Casimir bounds for Mn₁₀Fe₆ as a 16-site fragment of the triangular lattice

Sites 1, 2, 3, 5, 6, 11, 12, 14, 15, 16 are Mn³⁺ (s = 2); sites 4, 7, 8, 9, 10, 13 are Fe³⁺ (s = 5/2). H = Σ J Sᵢ·Sⱼ over 24 bonds (model values, cm⁻¹):
J = 60 on 4–8, 7–9, 8–10, 9–13
J = 10 on 4–5, 5–8, 6–7, 6–9, 8–11, 9–12, 10–11, 12–13
J = 4 on 1–2, 1–3, 2–3, 3–5, 3–6, 5–6, 11–12, 11–14, 12–14, 14–15, 14–16, 15–16
Bound E₀, the lowest of its 4.6×10¹¹ energies, by splitting H into solvable pieces.

Bounds, including those in the coupled state's steps, are rounded outwards (lower ones down, upper ones up). Gaps, the slack and its shares come from the printed numbers.

If H is a sum of pieces, E₀ is at least the sum of their lowest eigenvalues. S(A) sums the spins on the sites A, so S(A)² = Σ s(s+1) + 2Σ Sᵢ·Sⱼ. Two such spins of sizes a and b, coupled to c (written a ⊗ b → c), have S(A)·S(B) = [c(c+1) − a(a+1) − b(b+1)]/2. Images are under the 16 symmetries generated by (4 7)(5 6)(8 9)(10 13)(11 12), (15 16), (1 2) and (1 15)(2 16)(3 14)(4 10)(5 11)(6 12)(7 13).

Minimizing each bond, E₀ ≥ −12×4×2×(2 + 1) − 8×10×2×(5/2 + 1) − 4×60×(5/2)×(5/2 + 1) = −2948. That would need S₈·S(4,5,10,11) = −2×8.75 − 2×7 = −31.5, below its minimum −25.

A star is a site with some of its neighbours. A linear program shares the couplings among stars:
  2 S₃·S(1,2,5,6) ≥ −2×2×(8 + 1) = −36; likewise S₁₄·S(11,12,15,16)
  2 S₅·S(3,4,6,8) ≥ −2×2×(9 + 1) = −40; likewise S₆·S(3,5,7,9), S₁₁·S(8,10,12,14) and S₁₂·S(9,11,13,14)
  8 S₈·S(4,5,10) ≥ −8×(5/2)×(7 + 1) = −160; likewise S₈·S(4,10,11), S₉·S(6,7,13) and S₉·S(7,12,13)
  2 S₁·S(2,3) ≥ −2×2×(4 + 1) = −20; likewise S₂·S(1,3), S₁₅·S(14,16) and S₁₆·S(14,15)
  8 S₄·S(5,8) ≥ −8×(5/2)×(9/2 + 1) = −110; likewise S₇·S(6,9), S₁₀·S(8,11) and S₁₃·S(9,12)
  36 S₈·S(4,10) ≥ −36×(5/2)×(5 + 1) = −540; likewise S₉·S(7,13)
Pairs in several pieces get their full J: 2×2 = 4 on 1–2, 1–3, 3–5, 5–6; 8 + 2 = 10 on 4–5, 5–8; 36 + 3×8 = 60 on 4–8 (and pairs equivalent by symmetry). So E₀ ≥ −2×36 − 4×40 − 4×160 − 4×20 − 4×110 − 2×540 = −2472. No weights do better: ⟨Sᵢ·Sⱼ⟩ = −5 on 1–2, 1–3, 2–3, 5–8, 6–9, 8–11, 9–12, 14–15, 14–16, 15–16; −4 on 3–5, 3–6, 11–14, 12–14; −6.25 on 4–5, 6–7, 10–11, 12–13; −7.5 on 4–8, 7–9, 8–10, 9–13; −4.75 on 5–6, 11–12 obeys all such inequalities at this energy. But it makes S(4,5,8)² = 23.5 + 2×(−6.25 − 7.5 − 5) = −14, below its minimum 0.

Adding triangles:
  2 S(1,2,3)² ≥ 0; likewise S(14,15,16)²
  2 S(3,5,6)² ≥ 0; likewise S(11,12,14)²
  5 S(4,5,8)² ≥ 0; likewise S(6,7,9)², S(8,10,11)² and S(9,12,13)²
  50 S₈·S(4,10) ≥ −50×(5/2)×(5 + 1) = −750; likewise S₉·S(7,13)
Pairs in several pieces get their full J: 50 + 10 = 60 on 4–8 (and pairs equivalent by symmetry). Subtract the squares' s(s+1) terms, 44×6 + 40×8.75 = 614. So E₀ ≥ −2×750 − 614 = −2114.

S(A)², S(B)² and S(A)·S(B) commute, so mixed pieces are solvable too, bonded or not:
  2 S(1,2,3)² ≥ 0; likewise S(14,15,16)²
  2 S(3,5,6)² ≥ 0; likewise S(11,12,14)²
  10 S₅·S(4,8) + 7.5 S(4,8)² is least at 2 ⊗ 2 → 0: 10×(−6) + 7.5×6 = −15 [4 images]
  45 S₈·S(4,10) ≥ −45×(5/2)×(5 + 1) = −675; likewise S₉·S(7,13)
Pairs in several pieces get their full J: 45 + 15 = 60 on 4–8 (and pairs equivalent by symmetry). Subtract the squares' s(s+1) terms, 24×6 + 60×8.75 = 669. So E₀ ≥ −4×15 − 2×675 − 669 = −2079.

Any state's mean energy bounds E₀ from above. A collinear state with 3, 8, 9, 14 down frustrates 1–2, 4–5, 5–6, 6–7, 10–11, 11–12, 12–13, 15–16 and gives −4×375 − 4×50 − 8×16 + 4×16 + 4×50 = −1564. In a coupled state Sᵢ acts as gᵢS(A) (projection theorem), with g = 1 at first. Joining A to B adds the energy K times the product S(A)·S(B), where K = Σ J gᵢgⱼ over the bonds between them:
  Align S(4,10) to 5: g = 1/2.
  Align S(7,13) to 5: g = 1/2.
  S(4,10) with S₈, 5 ⊗ 5/2 → 5/2: product (8.75 − 30 − 8.75)/2 = −15, K = 2×60×(1/2) = 60, energy −900; g scales by (30 − 15)/8.75 = 12/7 and −5/7.
  S₁₅ with S₁₆, 2 ⊗ 2 → 1: product (2 − 6 − 6)/2 = −5, K = 4, energy −20; g scales by 1/2 and 1/2.
  S₁ with S₂, 2 ⊗ 2 → 1: product (2 − 6 − 6)/2 = −5, K = 4, energy −20; g scales by 1/2 and 1/2.
  S₁₄ with S(15,16), 2 ⊗ 1 → 1: product (2 − 6 − 2)/2 = −3, K = 2×4×(1/2) = 4, energy −12; g scales by (6 − 3)/2 = 3/2 and −1/2.
  S(1,2) with S₃, 1 ⊗ 2 → 1: product (2 − 2 − 6)/2 = −3, K = 2×4×(1/2) = 4, energy −12; g scales by (2 − 3)/2 = −1/2 and 3/2.
  S(1,2,3) with S₅, 1 ⊗ 2 → 2: product (6 − 2 − 6)/2 = −1, K = 4×(3/2) = 6, energy −6; g scales by (2 − 1)/6 = 1/6 and 5/6.
  S₁₂ with S(14,15,16), 2 ⊗ 1 → 2: product (6 − 6 − 2)/2 = −1, K = 4×(3/2) = 6, energy −6; g scales by (6 − 1)/6 = 5/6 and 1/6.
  S(7,13) with S₉, 5 ⊗ 5/2 → 5/2: product (8.75 − 30 − 8.75)/2 = −15, K = 2×60×(1/2) = 60, energy −900; g scales by (30 − 15)/8.75 = 12/7 and −5/7.
  S(1,2,3,5) with S(7,9,13), 2 ⊗ 5/2 → 9/2: product (24.75 − 6 − 8.75)/2 = 5, K = 0, energy 0; g scales by (6 + 5)/24.75 = 4/9 and 5/9.
  S(4,8,10) with S(12,14,15,16), 5/2 ⊗ 2 → 9/2: product (24.75 − 8.75 − 6)/2 = 5, K = 0, energy 0; g scales by (8.75 + 5)/24.75 = 5/9 and 4/9.
  S(1,2,3,5,7,9,13) with S₆, 9/2 ⊗ 2 → 5/2: product (8.75 − 24.75 − 6)/2 = −11, K = 4×(1/9) + 4×(10/27) + 10×(10/21) + 10×(−25/63) = 514/189, energy −5654/189; g scales by (24.75 − 11)/8.75 = 11/7 and −4/7.
  S(1,2,3,5,6,7,9,13) with S₁₁, 5/2 ⊗ 2 → 9/2: product (24.75 − 8.75 − 6)/2 = 5, K = 0, energy 0; g scales by (8.75 + 5)/24.75 = 5/9 and 4/9.
  S(1,2,3,5,6,7,9,11,13) with S(4,8,10,12,14,15,16), 9/2 ⊗ 9/2 → 0: product (0 − 24.75 − 24.75)/2 = −24.75, K > 1.7219, energy < −42.61.
So E₀ ≤ −2×900 − 2×20 − 2×12 − 2×6 − 5654/189 − 42.61 < −1948.5, with S = 0.

method | certified E₀ | relative gap to −1966.1
24 bonds | ≥ −2948.0 | 50%
+ 96 stars | ≥ −2472.0 | 26%
+ 8 triangles | ≥ −2114.0 | 7.5%
10 pieces as above | ≥ −2079.0 | 5.7%
best mixed pieces found on pairs, ≤ 6 connected sites, stars or bicliques (0.5 s) | ≥ −2074.8 | 5.5%
SDP, ⟨O†O⟩ ≥ 0 for O linear in the spins (30 moments, <0.1 s) | ≥ −2264.1 | 15%
SDP, O quadratic (1243 moments, 2 s) | ≥ −1973.0 | 0.35%
collinear | ≤ −1564.0 | 20%
coupled | ≤ −1948.5 | 0.90%
matrix-product state (80 multiplets kept, S = 1, 8 s) | ≤ −1966.1 | 0

Uncertified ⟨Sᵢ·Sⱼ⟩, averaged over images, in the matrix-product state (coupled state in brackets): −3.00 (−5.00) on 1–2, −2.64 (−1.50) on 1–3, −2.04 (−1.36) on 3–5, −4.91 (−4.52) on 4–5, −7.46 (−7.50) on 4–8, −3.26 (−4.07) on 5–6, 3.66 (3.77) on 5–8. The last split's slack, −1966.1 + 2079 = 112.9, divides among its pieces by how far their means in that state (from unrounded correlations) exceed their minima:
piece | mean | minimum | share with images
10 S₅·S(4,8) + 7.5 S(4,8)² | 6.8 | −15 | 77%
2 S(3,5,6)² | 6.6 | 0 | 12%
45 S₈·S(4,10) | −671.6 | −675 | 6%
2 S(1,2,3)² | 2.8 | 0 | 5%